Size consistency of a 2-RDM bound: one B=O bond of metaboric acid with its B–O3 bond stretched to 1.55 Å, far from 4 electrons in 4 orbitals of isodiazene with its N1–H4 bond stretched to 2.05 Å

A. Metaboric acid (BHO₂, SMILES OB=O, with its heavy atoms numbered from the left), with its B–O3 bond stretched from 1.20 to 1.55 Å. We keep 4 electrons in 4 localized RHF/def2-SVP orbitals, and freeze the other 18. Filled in the mean field: 1 = σ(B–O3), 2 = π(B–O3). Empty: 3 = π*(B–O3), 4 = σ*(B–O3).

B. Isodiazene (H₂N₂, SMILES [NH2+]=[N-], with its heavy atoms numbered from the left), with its N1–H4 bond stretched from 1.06 to 2.05 Å. Bond lengths in Å: N1–N2 1.19; N1–H3 1.06. We keep 4 electrons in 4 localized RHF/6-31G orbitals, and freeze the other 12. Filled in the mean field: 5 = σ(H3–N1–H4), 6 = π(N1–N2). Empty: 7 = π*(N1–N2), 8 = σ*(N2–N1–H4).

H = Σ h_pq E_pq + ½ Σ (pq|rs)(E_pq E_rs − δ_qr E_ps), where E_pq = a_p†a_q + b_p†b_q, and a and b annihilate up and down electrons. Our bounds are for this finite model, defined by these rounded integrals, with h_pq = h_qp, (pq|rs) = (qp|rs) = (rs|pq) and all others zero. All energies are in millihartree.
h11 = −2599, h22 = −2154, h33 = −1341, h44 = −1697, h55 = −1907, h66 = −1952, h77 = −1454, h88 = −1395, h12 = −7, h13 = −6, h14 = 370, h23 = 260, h24 = −1, h34 = 10, h58 = 290, h67 = −240
(11|11) = 714, (11|22) = 570, (11|33) = 439, (11|44) = 636, (22|22) = 648, (22|33) = 381, (22|44) = 547, (33|33) = 460, (33|44) = 431, (44|44) = 607, (55|55) = 482, (55|66) = 416, (55|77) = 365, (55|88) = 400, (66|66) = 552, (66|77) = 533, (66|88) = 399, (77|77) = 610, (77|88) = 398, (88|88) = 458
(12|12) = 56, (13|13) = 27, (14|14) = 169, (23|23) = 85, (24|24) = 29, (34|34) = 40, (56|56) = 15, (57|57) = 8, (58|58) = 104, (67|67) = 163, (68|68) = 12, (78|78) = 14
(11|12) = 2, (11|13) = 2, (11|14) = −96, (11|23) = −58, (11|24) = −2, (11|34) = −4, (22|12) = 5, (22|14) = −145, (22|23) = −137, (22|34) = −6, (33|12) = −2, (33|14) = 33, (33|23) = 25, (33|24) = −1, (33|34) = 1, (44|12) = 2, (44|13) = 3, (44|14) = −96, (44|23) = −62, (44|34) = −3, (55|58) = −78, (55|67) = 97, (66|58) = −109, (66|67) = 56, (77|58) = −86, (77|67) = −54, (88|58) = −16, (88|67) = 34
(12|13) = 7, (12|14) = −4, (12|23) = −4, (12|24) = −16, (12|34) = 35, (13|14) = −1, (13|23) = −2, (13|24) = 21, (13|34) = 23, (14|23) = 94, (14|24) = −1, (14|34) = 5, (23|24) = −2, (23|34) = 2, (24|34) = 3, (56|57) = 10, (56|68) = −7, (56|78) = −7, (57|68) = −6, (57|78) = −4, (58|67) = −47, (68|78) = 4

A and B are so far apart that they don't interact, but we treat them as one system, with one electron added, so N = 9. Does the error of a lower bound add over the two, and how cheaply can we bound the energy E of the lowest doublet to within 0.4, using no density matrix that covers a whole molecule? The variational 2-RDM (two-electron reduced density matrix) lower bound, or bootstrap, is a semidefinite program. Its unknowns are the one- and two-body moments (expectation values), and it minimizes ⟨H⟩ under conditions that the true state meets. The moments that it finds, the minimizer, need not be those of any state. They can be taken real, and averaged over spin rotations, the changes of orbitals' signs that leave H unchanged and a common phase of A's orbitals. For an open shell, averaging over rotations makes the program smaller but the bound weaker. We start with the sum rules ⟨N⟩ = 9, ⟨E_pq N⟩ = 9⟨E_pq⟩ and ⟨S²⟩ = ¾, and with ⟨O†O⟩ ≥ 0 for every O that removes two electrons (the P condition), adds two (Q) or moves one (G). At each step we try further conditions, going on to larger ones, up to a limit, if none gains much. We shortlist them by their results, and from that list keep the cheapest that meets the target, or else the cheapest that gains at least half as much as the best.

For orbital 1, say, α1 = a1†a1, β1 = b1†b1, α1′ = 1 − α1, n1 = E11, m1 = 2 − n1, q1 = n1 − 1, S1 is its spin, and z1, s1 and d1 project on zero, single and double occupation. A configuration lists the number of electrons in each orbital. The upper bound comes from a trial state, here the lowest doublet eigenvector, at −11026.389. Its main configurations, with their weights rounded down, are 22002201 90.2%, 22002021 3.3%, 11112201 1.5%, 21102201 1.2%, 22002111 1.1%, 20202201 1.0%. Numbers are computed in floating point unless they are called proved. Proved bounds are rounded outwards. Unproved energies and gains can be off by 1 in their last digit, as we round them so that they add up. Working uses the printed numbers, an expectation value given without working uses the unrounded moments, and a 0 may be a small number rounded.

The best way to share the electrons is A with 4 electrons and spin 0, at −6023.532, and B with 5 electrons and spin ½, at −5002.857. On each alone, P, Q and G leave gaps of 1.467 and 0.605, which add up to 2.072. H has no terms that link A and B, so equally good minimizers can differ in the moments that do, and a difference or violation there may cost no energy.

Step 1. P, Q and G give −11055.390, which leaves a gap of 29.001. We show a few of the moments, rounded, in units of 10⁻³. We mostly pick ones that differ a lot from the trial state's, or that a test below depends on.
moment | meaning | trial state | minimizer
q8 | excess electrons in σ*(N2–N1–H4) of B | 3 | −342
s8 | σ*(N2–N1–H4) of B singly occupied | 997 | 650
m1n3 | holes in σ(B–O3) of A times electrons in π*(B–O3) of A | 19 | 60
m2n3 | holes in π(B–O3) of A times electrons in π*(B–O3) of A | 75 | 159
m2n4 | holes in π(B–O3) of A times electrons in σ*(B–O3) of A | 22 | 55
n7q8 | electrons in π*(N1–N2) of B times excess electrons in σ*(N2–N1–H4) of B | 2 | −161
E85² | a pair from σ(H3–N1–H4) of B to σ*(N2–N1–H4) of B | 0 | −105
Against the trial state, the minimizer changes the terms of H that move no electrons by +8.99. Among the others, it saves most on moving a pair from σ(H3–N1–H4) of B to σ*(N2–N1–H4) of B (−10.91), then a pair from σ(B–O3) of A to σ*(B–O3) of A (−7.41), then an electron from σ(B–O3) of A to σ*(B–O3) of A (−6.40).

From the trial state to the minimizer, A's mean number of electrons goes 4.0000 → 4.2768, its variance 0.0000 → 0.0296 and its squared spin 0.0000 → 0.2490. A's energy changes by +28.103, and B's by −57.104.

At each step we separately build a bound on each molecule's own energy, and may reserve a numbered test for one of them, even if other kinds of test promise more. To find the other numbered tests, we scan thousands of simple inequalities at the minimizer, and pick a few that it breaks, favouring short ones with a large estimated gain.

(1) An odd number of electrons in σ(B–O3) of A, π(B–O3) of A and σ*(B–O3) of A leaves a net spin. With Y = m1 + m2 − 2 n3 − n4 + 1 and T = S1 − S2 + S4, Y + 2Tz is odd, so its square is at least 1, and averaging over rotations gives 3Y² + 4T² ≥ 3.
⟨Y²⟩ = ⟨1 + 3 m1 + 3 m2 − n4 + 2 z1 + 2 z2 + 8 d3 + 2 d4 + 2 m1m2 − 4 m1n3 − 2 m1n4 − 4 m2n3 − 2 m2n4 + 4 n3n4⟩ = 1000 + 3(47) + 3(89) − 65 + 2(13) + 2(17) + 8(11) + 2(24) + 2(38) − 4(60) − 2(76) − 4(159) − 2(55) + 4(24) = 573
⟨T²⟩ = ⟨¾ s1 + ¾ s2 + ¾ s4 − 2 S1·S2 + 2 S1·S4 − 2 S2·S4⟩ = ¾(21) + ¾(54) + ¾(17) − 2(−8) + 2(−14) − 2(8) = 41
⟨3Y² + 4T² − 3⟩ = 3(573) + 4(41) − 3000 = −1117, which is impossible. The trial state gives 37.

(2) X = m5 + m6 − n7 − q8, or 5 less the electrons in molecule B, takes integer values, so X² ≥ X.
⟨X⟩ = ⟨m5 + m6 − n7 − q8⟩ = 22 + 87 − 174 − (−342) = 277
⟨X²⟩ = ⟨1 + m5 + m6 + n7 + 2 z5 + 2 z6 + 2 d7 − s8 + 2 m5m6 − 2 m5n7 − 2 m5q8 − 2 m6n7 − 2 m6q8 + 2 n7q8⟩ = 1000 + 22 + 87 + 174 + 2(8) + 2(39) + 2(40) − 650 + 2(17) − 2(27) − 2(15) − 2(159) − 2(7) + 2(−161) = 103
⟨½X(X − 1)⟩ = ½(103) − ½(277) = −87, which is impossible. The trial state gives 0.

(3) Let F be the part of H on molecule A.
Diagonalizing it for each number of electrons and spin that can occur there, and rounding down to eighths, shows that F is at least: (0, 0) 0, (1, ½) −2731.5, (2, 0) −4622.125, (2, 1) −4339.375, (3, ½) −5625.75, (3, 3/2) −4978.75, (4, 0) −6023.625, (4, 1) −5810.5, (4, 2) −5193, (5, ½) −5818.625, (5, 3/2) −5438.75, (6, 0) −5165.375, (6, 1) −4942, (7, ½) −3853, (8, 0) −1949.
With X = n1 + n2 + n3 + n4 − 4, it follows that F ≥ L = −6023.625 + 205 X. This is a subsystem constraint.
As plain numbers, the minimizer has ⟨F⟩ = −5995.43 and ⟨X⟩ = 0.2768, so ⟨F − L⟩ = −5995.43 + 6023.625 − 205(0.2768) ≈ −28.55, which is impossible. The trial state gives 0.09.

Erdahl's T1 condition is ⟨O†O + OO†⟩ ≥ 0 for any sum O of products of three annihilators. The three-body terms cancel. T2 is like T1, but for products of a creator followed by two annihilators. Braces limit O to some orbitals. Three sets in braces give the orbitals for each of O's three factors. Doublet or quartet limits O to that spin. We can ask that a few orbitals have a positive reduced density matrix, with only the electron numbers and spins that the other orbitals can complete. Its higher moments are new unknowns, shared with any other condition on those orbitals. The Brillouin conditions are ⟨[H, E_pq]⟩ = 0, which holds in any eigenstate.
A condition's cost is its number of Lagrange multipliers: one for an equation or inequality, and r(r + 1)/2 for each spin block with r rows, which makes 6304 for P, Q and G. Its least eigenvalue is that of its matrix at the current minimizer, in the moments' units, with a row for each distinct product of operators. Its gain is the rise in the bound when we add it and solve again. A density matrix has a row for each allowed state. Higher moments are chosen to make the least eigenvalue as large as possible, even where kept conditions share them.
We usually include T1 or T2 on one whole molecule, drawn at random. To search for good orbitals for another condition, we estimate the gains of many choices, solve with up to three of the most promising, and list the best. Other candidates may just take the orbitals of a numbered test. In all we solve with 15 conditions, and list 10.
condition | cost | least eigenvalue | gain
(1) alone | 1 | – | 13.422
(3) alone | 1 | – | 24.767
(2) alone | 1 | – | 25.113
Brillouin conditions | 28 | – | 0.000
doublet T1 on {1,2}{3,4}{3,4} | 36 | −25 | 10.930
T1 on {6,7,8} | 37 | −35 | 10.539
T1 on {1,3}{2,3}{1,3,4} | 101 | −24 | 18.384
density matrix of {6,7,8} | 105 | −2.2 | 11.072
T1 on {1,2,3,4} | 220 | −25 | 19.039
quartet T2 on {5,6,7,8} | 300 | −6.6 | 1.396
Nothing comes from the Brillouin conditions, since P, Q and G are the same in any orbitals, so that no rotation of the minimizer can lower its energy. We keep (2) alone, and the gap falls to 3.888.

Step 2. The unit is now 10⁻⁴.
moment | meaning | trial state | minimizer
z6 | π(N1–N2) of B empty | 349 | 365
n7q8 | electrons in π*(N1–N2) of B times excess electrons in σ*(N2–N1–H4) of B | 23 | −245
S3·S8 | spin correlation of π*(B–O3) of A and σ*(N2–N1–H4) of B | 0 | −315
S6·S8 | spin correlation of π(N1–N2) of B and σ*(N2–N1–H4) of B | 16 | 169
E31E42 | electrons from σ(B–O3) of A to π*(B–O3) of A and from π(B–O3) of A to σ*(B–O3) of A | 337 | 201

A's mean number of electrons goes 4.0000 → 4.0044, its variance 0.0000 → 0.0043 and its squared spin 0.0000 → 0.0052. A's energy changes by −1.603, and B's by −2.285.

(4) An odd number of electrons in π(N1–N2) of B, π*(N1–N2) of B and σ*(N2–N1–H4) of B leaves a net spin. With Y = m6 − n7 − q8 and T = S6 + S7 − S8, Y + 2Tz is odd, so 3Y² + 4T² ≥ 3.
⟨Y²⟩ = ⟨1 + m6 + n7 + 2 z6 + 2 d7 − s8 − 2 m6n7 − 2 m6q8 + 2 n7q8⟩ = 10000 + 888 + 990 + 2(365) + 2(365) − 9891 − 2(1631) − 2(−173) + 2(−245) = 41
⟨T²⟩ = ⟨¾ s6 + ¾ s7 + ¾ s8 + 2 S6·S7 − 2 S6·S8 − 2 S7·S8⟩ = ¾(158) + ¾(259) + ¾(9891) + 2(−108) − 2(169) − 2(87) = 7003
⟨3Y² + 4T² − 3⟩ = 3(41) + 4(7003) − 30000 = −1865, which is impossible. The trial state gives 70.

(5) The spin of σ*(N2–N1–H4) of B can couple to π(N1–N2) of B only while that holds one electron, and S6·S8 is −¾ in a singlet and ¼ in a triplet. So S6·S8 ≤ ¼ s6.
⟨¼ s6 − S6·S8⟩ = ¼(158) − 169 = −129.5, which is impossible. The trial state gives 20.5.

(6) Let F be the part of H on molecule B.
Diagonalizing it for each number of electrons and spin that can occur there shows that F is at least: (0, 0) 0, (1, ½) −2048.875, (2, 0) −3509.75, (2, 1) −3558.625, (3, ½) −4514.625, (3, 3/2) −4205.625, (4, 0) −5096.875, (4, 1) −4841.625, (4, 2) −4513, (5, ½) −5002.875, (5, 3/2) −4757.125, (6, 0) −4466, (6, 1) −4433.25, (7, ½) −3465.25, (8, 0) −1902.
With X = n5 + n6 + n7 + n8 − 5 and T = S5 + S6 + S7 + S8, it follows that F ≥ L = −5064.625 + 250 X + 217 X² + 82 T².
As plain numbers, the minimizer has ⟨F⟩ = −5005.14, ⟨X⟩ = −0.0044, ⟨X²⟩ = 0.0044 and ⟨T²⟩ = 0.7979, so ⟨F − L⟩ = −5005.14 + 5064.625 − 250(−0.0044) − 217(0.0044) − 82(0.7979) ≈ −5.8, which is impossible. The trial state gives 0.27.

We solve with 13 conditions, and list 10.
condition | cost | least eigenvalue | gain
(5) alone | 1 | – | 0.257
(6) alone | 1 | – | 0.702
density matrix of {6,8} | 15 | −65 | 0.257
Brillouin conditions | 28 | – | 0.000
T1 on {8}{5,6,7}{6,7,8} | 72 | −184 | 0.802
density matrix of {6,7,8} | 105 | −17 | 0.933
doublet T1 on {6,8}{7,8}{5,6,7} | 120 | −185 | 0.895
(4) for every choice of orbitals | 168 | – | 0.436
T1 on {5,6,7,8} | 220 | −186 | 1.077
quartet T2 on {1,2,3,4} | 300 | −21 | 1.280
We keep (6) alone, and the gap falls to 3.186.

Step 3.
moment | meaning | trial state | minimizer
n3m6 | electrons in π*(B–O3) of A times holes in π(N1–N2) of B | 45 | 431
n3n7 | electrons in π*(B–O3) of A times electrons in π*(N1–N2) of B | 45 | 441
n7q8 | electrons in π*(N1–N2) of B times excess electrons in σ*(N2–N1–H4) of B | 23 | −210
E31E42 | electrons from σ(B–O3) of A to π*(B–O3) of A and from π(B–O3) of A to σ*(B–O3) of A | 337 | 201
E41E32 | electrons from σ(B–O3) of A to σ*(B–O3) of A and from π(B–O3) of A to π*(B–O3) of A | −2297 | −2405

A's mean number of electrons goes 4.0000 → 4.0041, its variance 0.0000 → 0.0041 and its squared spin 0.0000 → 0.0050. A's energy changes by −1.640, and B's by −1.546.

(7) An odd number of electrons in molecule B leaves a net spin. With Y = m5 + m6 − n7 − q8 and T = S5 + S6 + S7 + S8, Y + 2Tz is odd, so 3Y² + 4T² ≥ 3.
⟨Y²⟩ = ⟨1 + m5 + m6 + n7 + 2 z5 + 2 z6 + 2 d7 − s8 + 2 m5m6 − 2 m5n7 − 2 m5q8 − 2 m6n7 − 2 m6q8 + 2 n7q8⟩ = 10000 + 46 + 863 + 945 + 2(16) + 2(354) + 2(353) − 9901 + 2(40) − 2(50) − 2(28) − 2(1586) − 2(−154) + 2(−210) = 39
⟨T²⟩ = ⟨¾ s5 + ¾ s6 + ¾ s7 + ¾ s8 + 2 S5·S6 + 2 S5·S7 + 2 S5·S8 + 2 S6·S7 + 2 S6·S8 + 2 S7·S8⟩ = ¾(13) + ¾(155) + ¾(239) + ¾(9901) + 2(−12) + 2(5) + 2(−14) + 2(−106) + 2(13) + 2(−72) = 7359
⟨3Y² + 4T² − 3⟩ = 3(39) + 4(7359) − 30000 = −447, which is impossible. The trial state gives 0.

(8) Let F be the part of H on molecule A.
Diagonalizing it for each number of electrons and spin that can occur there shows that F is at least: (0, 0) 0, (1, ½) −2731.5, (2, 0) −4622.125, (2, 1) −4339.375, (3, ½) −5625.75, (3, 3/2) −4978.75, (4, 0) −6023.625, (4, 1) −5810.5, (4, 2) −5193, (5, ½) −5818.625, (5, 3/2) −5438.75, (6, 0) −5165.375, (6, 1) −4942, (7, ½) −3853, (8, 0) −1949.
With X = n1 + n2 + n3 + n4 − 4 and T = S1 + S2 + S3 + S4, it follows that F ≥ L = −6024.875 − 96 X + 222 X² + 107 T².
As plain numbers, the minimizer has ⟨F⟩ = −6025.17, ⟨X⟩ = 0.0041, ⟨X²⟩ = 0.0041 and ⟨T²⟩ = 0.005, so ⟨F − L⟩ = −6025.17 + 6024.875 + 96(0.0041) − 222(0.0041) − 107(0.005) ≈ −1.35, which is impossible. The trial state gives 1.34. Mixing in 1.35/2.69 ≈ 50% of the trial state would repair it, so alone it can close at most that much of the gap.

We solve with 12 conditions, and list 8.
condition | cost | least eigenvalue | gain
(8) alone | 1 | – | 0.736
(7) alone | 1 | – | 0.789
density matrix of {1,2,4} | 105 | −1.5 | 1.061
doublet T1 on {2,4}{1,3,4}{2,3,4} | 136 | −28 | 1.013
T1 on {5,6,7,8} | 220 | −50 | 0.521
T1 on {1,2,3,4} | 220 | −29 | 1.483
quartet T2 on {1,2,3,4} | 300 | −21 | 1.279
T1 on {1,6}{4,8}{2,3,7} | 378 | −35 | 0.766
We keep (7) alone, and the gap falls to 2.397.

Step 4.
moment | meaning | trial state | minimizer
z1 | σ(B–O3) of A empty | 80 | 90
m2n4 | holes in π(B–O3) of A times electrons in σ*(B–O3) of A | 216 | 285
n3m6 | electrons in π*(B–O3) of A times holes in π(N1–N2) of B | 45 | 478
n3n7 | electrons in π*(B–O3) of A times electrons in π*(N1–N2) of B | 45 | 517
E31E42 | electrons from σ(B–O3) of A to π*(B–O3) of A and from π(B–O3) of A to σ*(B–O3) of A | 337 | 206
Against the trial state, the minimizer changes the terms of H that move no electrons by +9.95. Among the others, it saves most on moving two electrons from σ(B–O3) of A and π(B–O3) of A to π*(B–O3) of A and σ*(B–O3) of A (−2.94), then two electrons from σ(H3–N1–H4) of B and π(N1–N2) of B to π*(N1–N2) of B and σ*(N2–N1–H4) of B (−2.28), then a pair from σ(B–O3) of A to σ*(B–O3) of A (−1.47).

A's mean number of electrons goes 4.0000 → 4.0016, its variance 0.0000 → 0.0016 and its squared spin 0.0000 → 0.0032. A's energy changes by −1.975, and B's by −0.422.

(9) W = 8 S1·S4 + 5 S1·S2 vanishes unless σ(B–O3) of A has an unpaired electron. If only orbital 4 has one too, W ≥ −6, and if only 2 has, W ≥ −15/4. If both have, W is 13/4 in the quartet and −27/4 or ¼ in the doublets. So W ≥ −(27/4) s1.
⟨(27/4) s1 + 8 S1·S4 + 5 S1·S2⟩ = (27/4)(178) + 8(−115) + 5(−83) = −133.5, which is impossible. The trial state gives 10.3.

(10) This tests the spins and occupations of σ(B–O3) of A, π(B–O3) of A and σ*(B–O3) of A with the T1 operators u = a1b2a4 and v = b1a2a4, writing (u,v) for ⟨u†v + vu†⟩.
(u,u) = ⟨α1β2α4 + α1′β2′α4′⟩ = ⟨½ n4 + ¼ m1m2 − ¼ m1n4 − ¼ m2n4 − ⅓ S1·S2 + ⅓ S1·S4 − ⅓ S2·S4⟩ = ½(370) + ¼(211) − ¼(536) − ¼(285) − ⅓(−83) + ⅓(−115) − ⅓(50) ≈ 5.2
(v,v) = ⟨β1α2α4 + β1′α2′α4′⟩ = ⟨½ n4 + ¼ m1m2 − ¼ m1n4 − ¼ m2n4 − ⅓ S1·S2 − ⅓ S1·S4 + ⅓ S2·S4⟩ = ½(370) + ¼(211) − ¼(536) − ¼(285) − ⅓(−83) − ⅓(−115) + ⅓(50) ≈ 115
(u,v) = ⟨−a1†b2†b1a2⟩ = ⟨⅔ S1·S2⟩ = ⅔(−83) ≈ −55
For O = 3u + v, (O,O) = 9(5.2) + 115 + 6(−55) ≈ −168, which is impossible. The trial state gives 9.5.

We solve with 12 conditions, and list 7.
condition | cost | least eigenvalue | gain
(9) alone | 1 | – | 0.127
T1 on {1,2,4} | 37 | −21 | 0.466
density matrix of {1,2,4} | 105 | −1.6 | 0.982
doublet T1 on {1,2,3,4} | 210 | −29 | 1.364
T1 on {1,2,3,4} | 220 | −29 | 1.412
quartet T2 on {1,2,3,4} | 300 | −22 | 1.260
T2 on {1,2,3,4} | 2380 | −38 | 1.589
We keep the density matrix of {1,2,4}, and the gap falls to 1.415.

Step 5.
moment | meaning | trial state | minimizer
d7 | π*(N1–N2) of B doubly occupied | 350 | 366
m2n7 | holes in π(B–O3) of A times electrons in π*(N1–N2) of B | 46 | 394
m6n7 | holes in π(N1–N2) of B times electrons in π*(N1–N2) of B | 1543 | 1645
n3n7 | electrons in π*(B–O3) of A times electrons in π*(N1–N2) of B | 45 | 369
E85E76 | electrons from σ(H3–N1–H4) of B to σ*(N2–N1–H4) of B and from π(N1–N2) of B to π*(N1–N2) of B | 644 | 819

A's mean number of electrons goes 4.0000 → 4.0001, its variance 0.0000 → 0.0001 and its squared spin 0.0000 → 0.0002. A's energy changes by −1.134, and B's by −0.281.

(11) X = n7 − m6, the electrons in π(N1–N2) of B and π*(N1–N2) of B less 2, takes integer values, so X² ≥ X.
⟨X⟩ = ⟨n7 − m6⟩ = 987 − 891 = 96
⟨X²⟩ = ⟨m6 + n7 + 2 z6 + 2 d7 − 2 m6n7⟩ = 891 + 987 + 2(365) + 2(366) − 2(1645) = 50
⟨½X(X − 1)⟩ = ½(50) − ½(96) = −23, which is impossible. The trial state gives 0.6.

We solve with 13 conditions, and list 9.
condition | cost | least eigenvalue | gain
(11) alone | 1 | – | 0.000
density matrix of {6,7} | 15 | −2.9 | 0.000
Brillouin conditions | 28 | – | 0.000
density matrix of {1,2,3} | 105 | −1.1 | 0.160
T1 on {1,4}{2,3,4}{2,3,4} | 130 | −16 | 0.406
doublet T1 on {1,2,3,4} | 210 | −19 | 0.506
T1 on {1,2,3,4} | 220 | −19 | 0.506
quartet T2 on {1,2,3,4} | 300 | −18 | 0.493
T2 on {1,2,3,4} | 2380 | −25 | 0.692
We keep T1 on {1,4}{2,3,4}{2,3,4}, and the gap falls to 1.009.

Step 6.
moment | meaning | trial state | minimizer
m2n7 | holes in π(B–O3) of A times electrons in π*(N1–N2) of B | 46 | 369
m6n7 | holes in π(N1–N2) of B times electrons in π*(N1–N2) of B | 1543 | 1654
n3n7 | electrons in π*(B–O3) of A times electrons in π*(N1–N2) of B | 45 | 389
E76n7 | an electron from π(N1–N2) of B to π*(N1–N2) of B, times electrons in π*(N1–N2) of B | 290 | 315
E85E76 | electrons from σ(H3–N1–H4) of B to σ*(N2–N1–H4) of B and from π(N1–N2) of B to π*(N1–N2) of B | 644 | 840

A's mean number of electrons goes 4.0000 → 4.0004, its variance 0.0000 → 0.0004 and its squared spin 0.0000 → 0.0000. A's energy changes by −0.702, and B's by −0.307.

(12) This tests the amplitude for moving an electron from π(N1–N2) of B to π*(N1–N2) of B with the T1 operators u = a6a7b7 and v = a6b6a7.
(u,u) = ⟨α6α7β7 + α6′α7′β7′⟩ = ⟨½ m6 + d7 − ½ m6n7⟩ = ½(897) + 369 − ½(1654) = −9.5, which is already impossible
(v,v) = ⟨α6β6α7 + α6′β6′α7′⟩ = ⟨½ n7 + z6 − ½ m6n7⟩ = ½(1010) + 368 − ½(1654) = 46
(u,v) = ⟨b7†b6α6′ − b7†b6α7⟩ = ⟨−½ E76n7 + ½ E76m6⟩ = −½(315) + ½(300) = −7.5
For O = 4u + v, (O,O) = 16(−9.5) + 46 + 8(−7.5) = −166, which is impossible. The trial state gives 9.7.

T2′ extends T2 by letting each of its two squares add its own single annihilators, on any of the same orbitals, to O.
We solve with 25 conditions, and list 12. From a long list like this one we also drop some at random, but never the best of all.
condition | cost | least eigenvalue | gain
(12) alone | 1 | – | 0.000
(12) for every choice of orbitals | 56 | – | 0.000
density matrix of {1,3,4} | 105 | −0.56 | 0.034
T1 on {1,2,3,4} | 220 | −8.2 | 0.100
quartet T2 on {1,2,3,4} | 300 | −8.5 | 0.094
T2′ on {1,2,3} | 606 | −2.1 | 0.010
T1 on {1,2,3,4,5} | 875 | −8.2 | 0.100
T2 on {1,2,3}†{1,3,4}{2,3,4} | 1074 | −6.8 | 0.109
T2 on {1,2,3,4} | 2380 | −10 | 0.289
T1 on {1,2,3,4,6,7} | 2695 | −11 | 0.100
T2′ on {1,2,3,4} | 2928 | −14 | 0.635
T1 on {1,2,3,4,6,7,8} | 6958 | −17 | 0.100
We keep T2′ on {1,2,3,4}, and the gap falls to 0.374.

In place of our additions, the density matrices of {1,2,3,4} and {5,6,7,8} would treat each molecule exactly, cost 1888 and leave 0.000. Since H conserves A's number of electrons, we could also fix it with further sum rules, and take the least of the bounds for all possible numbers. For those nearest the trial state's, P, Q and G alone then give −10093.194 for 3, −11029.319 for 4 and −10919.732 for 5.

Our six additions cost 3166, and meet the target. Leaving out each addition in turn would lose 9.391, 1.222, 0.554, 0.000, 0.001 and 0.635. So T1 on {1,4}{2,3,4}{2,3,4}, the costliest that the target can spare, could now be dropped, which would save 130 and leave a gap of 0.375. For comparison, P, Q and G would leave 3.748 with all of T1 at a cost of 15792, or 18.059 with all of T2′ at a cost of 164856.

For the member of the multiplet with Sz = S, which S₊ annihilates, instead of the average over rotations, P, Q and G alone would cost 18200 and leave an energy gap of 16.115.

For the conditions that we kept, the Lagrange multipliers write H as a constant plus terms with nonnegative expectation values (a sum-of-squares certificate, too long to print). Rounding them and the trial state, checking in exact arithmetic and rounding the result outwards proves −11026.764 ≤ E ≤ −11026.389.
Evaluating the certificate in the trial state shows where the remaining gap is, rounded so as to add up: 0.065 in G, 0.268 in (6) and 0.041 in T2′ on {1,2,3,4}. The other conditions have under 0.001 each.